Bounding an observable with 2-RDM conditions: 8 electrons in 6 orbitals of cyanic acid with its C–N bond stretched to 1.60 Å

Cyanic acid (CHNO, SMILES OC#N), with its C–N bond stretched from 1.14 to 1.60 Å. It lies in the xy plane. We keep 8 electrons in 6 delocalized RHF/def2-SVP orbitals, named by their main parts, and freeze the other 14. Filled in the mean field: 1 = s(N) + σ(C–N), 2 = s(N) − σ(C–N), 3 = πz(C–N), 4 = π(C–N). Empty: 5 = π*(C–N), 6 = σ*(C–N).

H = Σ h_pq E_pq + ½ Σ (pq|rs)(E_pq E_rs − δ_qr E_ps), where E_pq = a_p†a_q + b_p†b_q, and a and b annihilate up and down electrons. Our bounds are for this finite model, defined by these rounded integrals, with h_pq = h_qp, (pq|rs) = (qp|rs) = (rs|pq) and all others zero. Repulsion integrals under 6 were replaced by their mean field. All energies are in millihartree.
h11 = −4445, h22 = −3826, h33 = −3738, h44 = −3408, h55 = −3377, h66 = −3757, h12 = −58, h15 = −6, h16 = 398, h25 = 6, h26 = −166, h45 = 486, h46 = 12, h56 = 8
(11|11) = 609, (11|22) = 528, (11|33) = 549, (11|44) = 479, (11|55) = 500, (11|66) = 622, (22|22) = 538, (22|33) = 490, (22|44) = 443, (22|55) = 474, (22|66) = 551, (33|33) = 556, (33|44) = 429, (33|55) = 456, (33|66) = 550, (44|44) = 450, (44|55) = 466, (44|66) = 489, (55|55) = 504, (55|66) = 522, (66|66) = 678
(12|12) = 129, (13|13) = 95, (14|14) = 72, (15|15) = 53, (16|16) = 108, (23|23) = 41, (24|24) = 39, (25|25) = 52, (26|26) = 120, (34|34) = 17, (35|35) = 16, (36|36) = 30, (45|45) = 165, (46|46) = 28, (56|56) = 37
(11|16) = −92, (11|26) = 24, (11|45) = −95, (22|12) = 30, (22|26) = 36, (22|45) = −58, (33|12) = 52, (33|16) = −80, (33|26) = 49, (33|45) = −107, (33|46) = −6, (44|12) = −23, (44|16) = −30, (44|26) = −23, (44|45) = −13, (55|16) = −32, (55|26) = −9, (55|45) = −28, (66|12) = −6, (66|14) = 6, (66|16) = −93, (66|24) = −6, (66|25) = −6, (66|26) = 27, (66|45) = −79
(12|16) = −15, (12|25) = −6, (12|26) = 109, (12|45) = −106, (13|23) = 29, (13|36) = −22, (14|15) = −36, (14|25) = −51, (14|56) = 37, (15|24) = −34, (15|25) = 20, (15|46) = 24, (16|26) = −34, (16|45) = 74, (24|45) = 6, (24|46) = −16, (24|56) = −20, (25|45) = 7, (25|46) = −14, (25|56) = −21, (26|45) = −104, (26|46) = −7, (26|56) = −6, (34|35) = −11, (45|46) = 8, (45|56) = 6

We want two-sided bounds on A = E61, the one-electron density matrix element between orbital 1 and σ*(C–N), in the lowest singlet. Which conditions matter for it? The variational 2-RDM (two-electron reduced density matrix) lower bound, or bootstrap, is a semidefinite program. Its unknowns are the one- and two-body moments (expectation values), and it minimizes ⟨H⟩ under conditions that the true state meets. The moments that it finds, the minimizer, need not be those of any state. They can be taken real, and averaged over spin rotations and the changes of orbitals' signs that leave H unchanged. We start with the sum rules ⟨N⟩ = 8, ⟨E_pq N⟩ = 8⟨E_pq⟩ and ⟨S²⟩ = 0, and with ⟨O†O⟩ ≥ 0 for every O that removes two electrons (the P condition), adds two (Q) or moves one (G). To bound A, we minimize ⟨A⟩ or ⟨−A⟩ instead, with the ceiling ⟨H⟩ ≤ −17896.08, which is just above the energy of the trial state. At each step we try further conditions, going on to larger ones, up to a limit, if none gains much. We shortlist them by their results, and from that list keep the cheapest that narrows the range at least three quarters as much as the best. Tables also give the gain in the energy bound.

For orbital 1, say, α1 = a1†a1, β1 = b1†b1, α1′ = 1 − α1, n1 = E11, m1 = 2 − n1, S1 is its spin, and z1, s1 and d1 project on zero, single and double occupation. A configuration lists the number of electrons in each orbital. We compare with a trial state, here the lowest singlet eigenvector, at −17896.084. Its main configurations, with their weights rounded down, are 222200 89.8%, 222020 6.1%, 212111 1.7%, 202202 0.57%, 122111 0.57%, 202220 0.26%. Numbers are computed in floating point unless they are called proved. Proved bounds are rounded outwards. Unproved energies and gains can be off by 1 in their last digit, as we round them so that they add up. Working uses the printed numbers, an expectation value given without working uses the unrounded moments, and a 0 may be a small number rounded.

The trial state has ⟨A⟩ = −0.0241. Adding λA to H, made Hermitian, would change its energy by λ⟨A⟩ − ½χλ² to second order, with χ = 0.93 per hartree. So actual states with a small extra energy g can shift ⟨A⟩ by about √(2χg). P, Q and G bound the energy by −17902.882, which is g = 6.802 below the ceiling, and that suggests a range of ±0.1125. Diagonalizing H + λA for all λ shows that actual singlet states within that g shift it by −0.1121 and +0.1125 at most.

Step 1. The range is −0.1348 to 0.0879, a width of 0.2227. We always look at the end that is further from the trial state's value. Here that is the upper end, the minimizer of ⟨−A⟩. We show a few of the moments, rounded, in units of 10⁻⁴. We mostly pick ones that differ a lot from the trial state's, or that A or a test below depends on.
moment | meaning | trial state | minimizer
m4 | holes in π(C–N) | 1518 | 1669
n5 | electrons in π*(C–N) | 1578 | 1764
z2 | orbital 2 empty | 98 | 114
S2·S5 | spin correlation of orbital 2 and π*(C–N) | 40 | 53
E61 | an electron from orbital 1 to σ*(C–N) | −241 | 879
E54² | a pair from π(C–N) to π*(C–N) | −4779 | −5045
E62E54 | electrons from orbital 2 to σ*(C–N) and from π(C–N) to π*(C–N) | 2348 | 2540
Against the trial state, the minimizer changes the terms of H that move no electrons by +10.48. Among the others, it saves most on moving a pair from π(C–N) to π*(C–N) (−4.38), then a pair from orbital 1 to σ*(C–N) (−3.75), then two electrons from orbital 2 and π(C–N) to π*(C–N) and σ*(C–N) (−3.49).

In the first two steps we search separately for broken equations ⟨[H, E_pq]⟩ = 0, and may reserve a numbered test for one of them, even if other kinds of test promise more. To find the other numbered tests, we scan thousands of simple inequalities at the minimizer, and pick a few that it breaks, favouring short ones with a large estimated gain. For contrast, we sometimes add one that it meets.

(1) An eigenstate's energy doesn't change to first order when σ*(C–N) is rotated into orbital 1, so ⟨[H, E16]⟩ = 0. We write out the commutator's largest terms, with the moments as plain numbers, and add the others last.
⟨[H, E16]⟩ = ⟨−1103 E61 − 106 E62E54 + 109 E62² + 64 n5 − 60 m4 − 106 E62E45 + 92 n6 + …⟩ = −1103(0.0879) − 106(0.254) + 109(−0.1593) + 64(0.1764) − 60(0.1669) − 106(−0.0904) + 92(0.0561) + 7.7 ≈ −117.52, which is impossible.

(2) Let T = S3 + S5 + S6, the spin of πz(C–N), π*(C–N) and σ*(C–N), and X = s6 − s3 − s5. If just 6 is singly occupied, X = 1 and a spin is left over, so T² ≥ ¾. Otherwise X ≤ 0. So T² ≥ ¾X.
⟨T² − ¾X⟩ = ⟨(3/2) s3 + (3/2) s5 + 2 S3·S5 + 2 S3·S6 + 2 S5·S6⟩ = (3/2)(8) + (3/2)(193) + 2(−8) + 2(3) + 2(−109) = 73.5, so it holds. The trial state gives 132.

(3) The spin of π*(C–N) can couple to orbital 2 only while that holds one electron, and S2·S5 is −¾ in a singlet and ¼ in a triplet. So S2·S5 ≤ ¼ s2.
⟨¼ s2 − S2·S5⟩ = ¼(165) − 53 = −11.75, which is impossible. The trial state gives 7.3.

Erdahl's T2 condition is ⟨O†O + OO†⟩ ≥ 0 for any sum O of products of a creator followed by two annihilators. The three-body terms cancel.
(4) This tests the amplitude for moving two electrons from orbital 2 and π*(C–N) to π(C–N) and σ*(C–N) with the T2 operators u = b2†a2a4, v = b6†a2a5 and w = b2†a5a6, writing (u,v) for ⟨u†v + vu†⟩.
(u,u) = ⟨α2β2′α4 + α2′β2α4′⟩ = ⟨β2′ − α2′β2′ + α2′α4′ − β2′α4′⟩ = 196 − 114 + 34 − 83 = 33
(v,v) = ⟨α2α5β6′ + α2′α5′β6⟩ = ⟨α5 − α2′α5 + α2′β6 − α5β6⟩ = 882 − 84 + 101 − 159 = 740
(w,w) = ⟨β2′α5α6 + β2α5′α6′⟩ = ⟨1 − β2′ − α5 − α6 + β2′α5 + β2′α6 + α5α6⟩ = 10000 − 196 − 882 − 280 + 119 + 101 + 87 = 8949
(u,v) = ⟨−a4†b6†b2a5⟩ = 181
(u,w) = ⟨a5†a6†a4a2⟩ = −494
(v,w) = ⟨a6†b6†b2a2⟩ = −796
For O = 20u − 4v + w, (O,O) = 400(33) + 16(740) + 8949 − 160(181) + 40(−494) − 8(−796) = −8363, which is impossible. The trial state gives 5138.

T1 is like T2, but for products of three annihilators. Three sets in braces give the orbitals for each of O's three factors. Doublet or quartet limits O to that spin. We can ask that a few orbitals have a positive reduced density matrix, with only the electron numbers and spins that the other orbitals can complete. Its higher moments are new unknowns, shared with any other condition on those orbitals. The Brillouin conditions are ⟨[H, E_pq]⟩ = 0, which holds in any eigenstate.
A condition's cost is its number of Lagrange multipliers: one for an equation or inequality, and r(r + 1)/2 for each spin block with r rows, which makes 2034 for P, Q and G.
To search for good orbitals for a type of condition, we estimate the gains of many choices for the end that we look at, solve with up to three of the most promising, and list the best for that end. Other candidates may just take the orbitals of a numbered test. In all we solve with 13 conditions, and list 9.
condition | cost | energy gain | least ⟨A⟩ | greatest ⟨A⟩ | width
(4) alone | 1 | 0.213 | −0.1339 | 0.0857 | 0.2196
(1) alone | 1 | 0.000 | −0.0579 | 0.0098 | 0.0677
(3) alone | 1 | 0.062 | −0.1344 | 0.0876 | 0.2220
Brillouin conditions | 15 | 0.000 | −0.0453 | −0.0037 | 0.0416
(2) for every choice of orbitals | 60 | 0.013 | −0.1348 | 0.0879 | 0.2227
quartet T2 on {1,6}†{1,4,5}{2,4,5} | 78 | 0.344 | −0.1338 | 0.0850 | 0.2188
density matrix of {1,2,6} | 91 | 1.040 | −0.1264 | 0.0796 | 0.2060
T2 on {2,6}†{2,6}{4,5} | 172 | 0.531 | −0.1318 | 0.0842 | 0.2160
quartet T1 | 210 | 0.000 | −0.1348 | 0.0879 | 0.2227
The Brillouin conditions close 0% of the energy gap, but 81% of the range. We keep (1) alone.

Step 2. We look at the upper end, the minimizer of ⟨−A⟩. The unit is now 10⁻⁵.
moment | meaning | trial state | minimizer
n5 | electrons in π*(C–N) | 15781 | 17806
z1 | orbital 1 empty | 280 | 509
E54 | an electron from π(C–N) to π*(C–N) | 1522 | −7739
E61 | an electron from orbital 1 to σ*(C–N) | −2414 | 977
E61² | a pair from orbital 1 to σ*(C–N) | −9597 | −13461

(5) An eigenstate's energy doesn't change to first order when π(C–N) is rotated into π*(C–N), so ⟨[H, E54]⟩ = 0.
⟨[H, E54]⟩ = ⟨542 E54 − 382 E62 − 346 E54m4 − 158 n6 − 15 E54² − 292 E54n5 − 28 n5 + …⟩ = 542(−0.07739) − 382(0.04488) − 346(0.02319) − 158(0.04989) − 15(−0.50015) − 292(0.02105) − 28(0.17806) + 9.077 ≈ −69.549, which is impossible.

(6) X = α1′ + α4′ − β1′ takes integer values, so X(X − 1) ≥ 0.
⟨½X(X − 1)⟩ = ⟨β1′ − α1′β1′ + α1′α4′ − β1′α4′⟩ = 908 − 509 + 90 − 534 = −45, which is impossible. The trial state gives 121.

A triangle inequality says that the probabilities of an occupation pattern on three spin orbitals and of its opposite have a nonnegative sum.
We solve with 15 conditions, and list 9.
condition | cost | energy gain | least ⟨A⟩ | greatest ⟨A⟩ | width
(5) alone | 1 | 0.000 | −0.0481 | −0.0005 | 0.0476
density matrix of {1,4} | 15 | 0.046 | −0.0579 | 0.0096 | 0.0675
Brillouin conditions | 15 | 0.000 | −0.0453 | −0.0037 | 0.0416
(6) for every choice of orbitals | 30 | 0.063 | −0.0577 | 0.0096 | 0.0673
density matrix of {1,2,6} | 91 | 1.040 | −0.0555 | 0.0079 | 0.0634
quartet T2 on {1,2,4,5,6}†{4,6}{5,6} | 120 | 0.410 | −0.0557 | 0.0089 | 0.0646
density matrices of {1,2,5}, {1,2,6} and {4,5,6} | 273 | 1.551 | −0.0539 | 0.0066 | 0.0605
T2 on {1,2,4}†{1,4}{5,6} | 378 | 0.722 | −0.0573 | 0.0079 | 0.0652
all triangle inequalities | 440 | 0.063 | −0.0577 | 0.0096 | 0.0673
We keep (5) alone.

Step 3. We look at the lower end, the minimizer of ⟨A⟩. The unit is now 10⁻⁴.
moment | meaning | trial state | minimizer
d5 | π*(C–N) doubly occupied | 672 | 718
m2 | holes in orbital 2 | 387 | 759
S2·S4 | spin correlation of orbital 2 and π(C–N) | −72 | −192
E61 | an electron from orbital 1 to σ*(C–N) | −241 | −481
E52E64 | electrons from orbital 2 to π*(C–N) and from π(C–N) to σ*(C–N) | −242 | 340
With K = n5 + n6 electrons excited, ⟨K(K − 1)⟩/⟨K⟩ would be 1 for double excitations alone. It is 1.08 in the trial state and 1.26 in the minimizer, whose excitations come in larger bunches.

(7) W = 3 S2·S4 − 5 S4·S6 vanishes unless π(C–N) has an unpaired electron. If only orbital 2 has one too, W ≥ −9/4, and if only 6 has, W ≥ −5/4. If both have, W is −½ in the quartet and −3 or 4 in the doublets. So W ≥ −3 s4.
⟨3 s4 + 3 S2·S4 − 5 S4·S6⟩ = 3(298) + 3(−192) − 5(98) = −172, which is impossible. The trial state gives 225.

(8) The spin of π*(C–N) can't pair fully with π(C–N) and σ*(C–N) at once. They have spin j ≤ 1, and its product with a spin ½ is at least −(j + 1)/2. So S5·(S4 + S6) ≥ −s5.
⟨s5 + S4·S5 + S5·S6⟩ = 246 + (−92) + (−185) = −31, which is impossible. The trial state gives 6.4.

Braces limit O to some orbitals.
We solve with 19 conditions, and list 10. From a long list like this one we also drop some at random, but never the best of all for that end.
condition | cost | energy gain | least ⟨A⟩ | greatest ⟨A⟩ | width
(8) alone | 1 | 0.019 | −0.0479 | −0.0005 | 0.0474
Brillouin conditions | 15 | 0.000 | −0.0453 | −0.0037 | 0.0416
(8) for every choice of orbitals | 60 | 0.146 | −0.0477 | −0.0005 | 0.0472
(7) for every choice of orbitals | 120 | 0.148 | −0.0473 | −0.0007 | 0.0466
doublet T2 on {5,6}†{2,4}{5,6} | 136 | 0.364 | −0.0465 | −0.0006 | 0.0459
T1 on {2,4,5,6} | 220 | 0.262 | −0.0467 | −0.0009 | 0.0458
density matrices of {1,2,5}, {2,4,6}, {2,5,6} and {4,5,6} | 364 | 1.243 | −0.0451 | −0.0024 | 0.0427
T2 on {1,2,5,6}†{2,4}{5,6} | 664 | 0.604 | −0.0458 | −0.0010 | 0.0448
quartet T2 on {1,2,4,6}†{1,4,5,6}{2,4,5,6} | 820 | 3.536 | −0.0398 | −0.0073 | 0.0325
T1 on {1,2,4,5,6} | 875 | 1.577 | −0.0437 | −0.0027 | 0.0410
The Brillouin conditions close 0% of the energy gap, and 13% of the range. We keep quartet T2 on {1,2,4,6}†{1,4,5,6}{2,4,5,6}.

Step 4. We look at the upper end, the minimizer of ⟨−A⟩.
moment | meaning | trial state | minimizer
m4 | holes in π(C–N) | 1518 | 1705
n5 | electrons in π*(C–N) | 1578 | 1783
E61 | an electron from orbital 1 to σ*(C–N) | −241 | −73
E54² | a pair from π(C–N) to π*(C–N) | −4779 | −5104
E51E64 | electrons from orbital 1 to π*(C–N) and from π(C–N) to σ*(C–N) | −324 | −540

T2′ extends T2 by letting each of its two squares add its own single annihilators, on any of the same orbitals, to O.
We solve with 20 conditions, and list 9.
condition | cost | energy gain | least ⟨A⟩ | greatest ⟨A⟩ | width
Brillouin conditions | 15 | 0.000 | −0.0378 | −0.0095 | 0.0283
quartet T2 on {2,4,5,6} | 300 | 0.231 | −0.0394 | −0.0081 | 0.0313
T2 on {1,2,4,5,6}†{4,5}{5,6} | 750 | 0.224 | −0.0396 | −0.0082 | 0.0314
T1 on {1,2,4,5,6} | 875 | 0.185 | −0.0391 | −0.0078 | 0.0313
T2′ on {1,2,4,6}†{5,6}{2,5,6} | 981 | 0.307 | −0.0395 | −0.0082 | 0.0313
T2′ on {2,4,5,6}†{2,4,5}{2,4,5,6} | 2646 | 0.314 | −0.0392 | −0.0087 | 0.0305
all of T1 | 2695 | 0.714 | −0.0382 | −0.0096 | 0.0286
T2′ on {2,4,5,6} | 2928 | 0.337 | −0.0391 | −0.0087 | 0.0304
T2′ on {2,4,5,6}†{1,2,4,5,6}{1,2,4,5,6} | 6925 | 1.726 | −0.0348 | −0.0128 | 0.0220
We keep T2′ on {2,4,5,6}†{1,2,4,5,6}{1,2,4,5,6}.

Step 5. We look at the upper end, the minimizer of ⟨−A⟩.
moment | meaning | trial state | minimizer
m2 | holes in orbital 2 | 387 | 315
m3 | holes in πz(C–N) | 24 | 68
E61 | an electron from orbital 1 to σ*(C–N) | −241 | −128
E31² | a pair from orbital 1 to πz(C–N) | 36 | 60
E54² | a pair from π(C–N) to π*(C–N) | −4779 | −4949

(9) An orbital that is empty or doubly occupied acts as a spin ½ (Anderson's pseudospin), which adding a pair flips. W = ¼[(n1 − 1)(n3 − 1) + (E13² + E31²)] is a product of the pseudospins of orbital 1 and πz(C–N). It is ¼ or −¾ if neither is singly occupied, and otherwise 0. So W ≤ ¼(1 − s1).
⟨¼(1 − s1) − W⟩ = ⟨¼ m3 + ½ z1 − ¼ m1m3 − ½ E31²⟩ = ¼(68) + ½(32) − ¼(20) − ½(60) = −2, which is impossible. The trial state gives 1.9.

The stability condition is ⟨[O†, [H, O]]⟩ ≥ 0 for every combination O of the E_pq, which keeps N and S and so can't lower the energy.
We solve with 17 conditions, and list 10.
condition | cost | energy gain | least ⟨A⟩ | greatest ⟨A⟩ | width
(9) alone | 1 | 0.000 | −0.0348 | −0.0128 | 0.0220
density matrix of {1,3} | 15 | 0.000 | −0.0348 | −0.0128 | 0.0220
Brillouin conditions | 15 | 0.004 | −0.0335 | −0.0145 | 0.0190
density matrix of {3,4,5} | 91 | 0.007 | −0.0348 | −0.0128 | 0.0220
all triangle inequalities | 440 | 0.000 | −0.0348 | −0.0128 | 0.0220
density matrix of {1,4,5,6} | 507 | 0.247 | −0.0343 | −0.0143 | 0.0200
stability condition | 666 | 0.000 | −0.0348 | −0.0128 | 0.0220
T2 on {1,2,3,6}†{4,5}{1,3,6} | 1476 | 0.046 | −0.0348 | −0.0131 | 0.0217
all of T1 | 2695 | 0.226 | −0.0341 | −0.0138 | 0.0203
T2′ on {1,2,4,5,6} | 10455 | 0.944 | −0.0312 | −0.0176 | 0.0136
We keep T2′ on {1,2,4,5,6}.

For comparison, we add whole conditions to P, Q and G in place of ours.
condition | cost | energy gap | width | width with the Brillouin conditions too
all of T1 | 2695 | 4.198 | 0.1758 | 0.0321
all of T2′ | 30201 | 0.354 | 0.0516 | 0.0092

For the conditions that we kept, the Lagrange multipliers write A and −A as constants plus terms with nonnegative expectation values (sum-of-squares certificates, too long to print). Rounding them and the trial state, checking in exact arithmetic and rounding the result outwards proves −0.0313 ≤ ⟨A⟩ ≤ −0.0176.